Positive operators on two qubits: is (A + B)² ≥ A²?

X, Y, Z are Pauli matrices, and a string is a product of them. Show that A and B are nonnegative, and decide whether (A + B)² ≥ A², as it would be for numbers.
  (a) A = 4 − 3X₁X₂ − Z₂; B = 6 + Z₁ + 2Z₁X₂ − 4Z₂
  (b) A = 4 + 2X₁X₂ + 3Z₂; B = 7 − 3Z₁ − 3Z₁X₂ + Z₂
  (c) A = 3 − 2X₁X₂ + Z₂; B = 7 + Z₁ − 4Z₁X₂ + 4Z₂
  (d) A = 5 + 4X₁X₂ − Z₂; B = 5 + Z₁ − 3Z₁X₂ + 2Z₂

Bounds are rounded outwards (lower ones down, upper ones up).

(a) A sum Σ aP of mutually anticommuting strings squares to Σ a², so it is at least −√(Σ a²). Splitting the terms into such groups,
  −3X₁X₂ − Z₂ ≥ −√(9 + 1) = −√10
and A ≥ 4 − √10 ≥ 0.83. Likewise
  2Z₁X₂ − 4Z₂ ≥ −√(4 + 16) = −2√5
  Z₁ ≥ −1
and B ≥ 5 − 2√5 ≥ 0.52. If A and B commuted, that would settle it. But AB − BA = 6iY₁X₂ + 12iY₁ − 24iX₁Y₂ − 4iZ₁Y₂.

Anticommuting pairs drop out of the symmetric product: AB + BA = 56 − 36X₁X₂ − 2Z₁Z₂ − 44Z₂ + 8Z₁ + 16Z₁X₂, and B² = 57 + 4X₂ − 8Z₁Z₂ + 12Z₁ + 24Z₁X₂ − 48Z₂. The question is whether M = (A + B)² − A² = AB + BA + B² = 113 + 2H is nonnegative, where H = −18X₁X₂ − 5Z₁Z₂ − 46Z₂ + 10Z₁ + 20Z₁X₂ + 2X₂.

Take the state (unnormalized, with Z = 1 on ↑):
  |↑↓⟩ + 6|↓↑⟩ + |↓↓⟩ on sites 1 and 2, with ⟨Z₁⟩ = ⟨Z₁Z₂⟩ = −18/19, ⟨X₂⟩ = ⟨X₁X₂⟩ = 6/19, ⟨Z₂⟩ = 17/19, ⟨Z₁X₂⟩ = −6/19
This gives ⟨H⟩ = −18·(6/19) − 5·(−18/19) − 46·(17/19) + 10·(−18/19) + 20·(−6/19) + 2·(6/19) = −1088/19 ≤ −57.2631. Then ⟨M⟩ = 113 + 2·(−1088/19) = −29/19 ≤ −1.5263, so the inequality is false. M's least eigenvalue (uncertified) is about −1.825.

(b) Grouping the terms,
  2X₁X₂ + 3Z₂ ≥ −√(4 + 9) = −√13
and A ≥ 4 − √13 ≥ 0.39. Likewise
  −3Z₁X₂ + Z₂ ≥ −√(9 + 1) = −√10
  −3Z₁ ≥ −3
and B ≥ 4 − √10 ≥ 0.83. But AB − BA = 12iY₁X₂ + 12iY₁ − 4iX₁Y₂ − 18iZ₁Y₂.

Now AB + BA = 62 + 28X₁X₂ − 18Z₁Z₂ + 50Z₂ − 24Z₁ − 24Z₁X₂, and B² = 68 + 18X₂ − 6Z₁Z₂ − 42Z₁ − 42Z₁X₂ + 14Z₂. The question is whether M = AB + BA + B² = 130 + 2H is nonnegative, where H = 14X₁X₂ − 12Z₁Z₂ + 32Z₂ − 33Z₁ − 33Z₁X₂ + 9X₂.

Take these blocks side by side:
  7|↑⟩ − |↓⟩ on site 1, with ⟨X₁⟩ = −7/25, ⟨Z₁⟩ = 24/25
  |↑⟩ + 2|↓⟩ on site 2, with ⟨X₂⟩ = 4/5, ⟨Z₂⟩ = −3/5
A term's mean is the product of its parts' means in the blocks. This gives ⟨H⟩ = 14·(−7/25)·(4/5) − 12·(24/25)·(−3/5) + 32·(−3/5) − 33·(24/25) − 33·(24/25)·(4/5) + 9·(4/5) = −65.248. Then ⟨M⟩ = 130 + 2·(−65.248) = −0.496, so the inequality is false. M's least eigenvalue is about −0.970.

(c) Grouping the terms,
  −2X₁X₂ + Z₂ ≥ −√(4 + 1) = −√5
and A ≥ 3 − √5 ≥ 0.76. Likewise
  −4Z₁X₂ + 4Z₂ ≥ −√(16 + 16) = −4√2
  Z₁ ≥ −1
and B ≥ 6 − 4√2 ≥ 0.34. But AB − BA = 4iY₁X₂ − 16iY₁ + 16iX₁Y₂ − 8iZ₁Y₂.

Now AB + BA = 50 − 28X₁X₂ + 2Z₁Z₂ + 38Z₂ + 6Z₁ − 24Z₁X₂, and B² = 82 − 8X₂ + 8Z₁Z₂ + 14Z₁ − 56Z₁X₂ + 56Z₂. The question is whether M = AB + BA + B² = 132 + 2H is nonnegative, where H = −14X₁X₂ + 5Z₁Z₂ + 47Z₂ + 10Z₁ − 40Z₁X₂ − 4X₂.

Take the state:
  |↑↑⟩ − 2|↓↑⟩ + 6|↓↓⟩ on sites 1 and 2, with ⟨Z₁⟩ = −39/41, ⟨X₂⟩ = −24/41, ⟨Z₂⟩ = −31/41, ⟨X₁X₂⟩ = 12/41, ⟨Z₁X₂⟩ = 24/41, ⟨Z₁Z₂⟩ = 33/41
This gives ⟨H⟩ = −14·(12/41) + 5·(33/41) + 47·(−31/41) + 10·(−39/41) − 40·(24/41) − 4·(−24/41) = −2714/41 ≤ −66.1951. Then ⟨M⟩ = 132 + 2·(−2714/41) = −16/41 ≤ −0.3902, so the inequality is false. M's least eigenvalue is about −1.342.

(d) Grouping the terms,
  4X₁X₂ − Z₂ ≥ −√(16 + 1) = −√17
and A ≥ 5 − √17 ≥ 0.87. Likewise
  −3Z₁X₂ + 2Z₂ ≥ −√(9 + 4) = −√13
  Z₁ ≥ −1
and B ≥ 4 − √13 ≥ 0.39. But AB − BA = −8iY₁X₂ + 24iY₁ − 16iX₁Y₂ + 6iZ₁Y₂.

Now AB + BA = 46 + 40X₁X₂ − 2Z₁Z₂ + 10Z₂ + 10Z₁ − 30Z₁X₂, and B² = 39 − 6X₂ + 4Z₁Z₂ + 10Z₁ − 30Z₁X₂ + 20Z₂. The question is whether M = AB + BA + B² = 85 + 2H is nonnegative, where H = 20X₁X₂ + Z₁Z₂ + 15Z₂ + 10Z₁ − 30Z₁X₂ − 3X₂.

Take the state:
  |↑↑⟩ − |↑↓⟩ + 3|↓↑⟩ − 5|↓↓⟩ on sites 1 and 2, with ⟨Z₁⟩ = ⟨X₂⟩ = −8/9, ⟨Z₂⟩ = ⟨X₁X₂⟩ = −4/9, ⟨Z₁X₂⟩ = 7/9, ⟨Z₁Z₂⟩ = 4/9
This gives ⟨H⟩ = 20·(−4/9) + 4/9 + 15·(−4/9) + 10·(−8/9) − 30·(7/9) − 3·(−8/9) = −134/3 ≤ −44.6666. Then ⟨M⟩ = 85 + 2·(−134/3) = −13/3 ≤ −4.3333, so the inequality is false. M's least eigenvalue is about −4.583.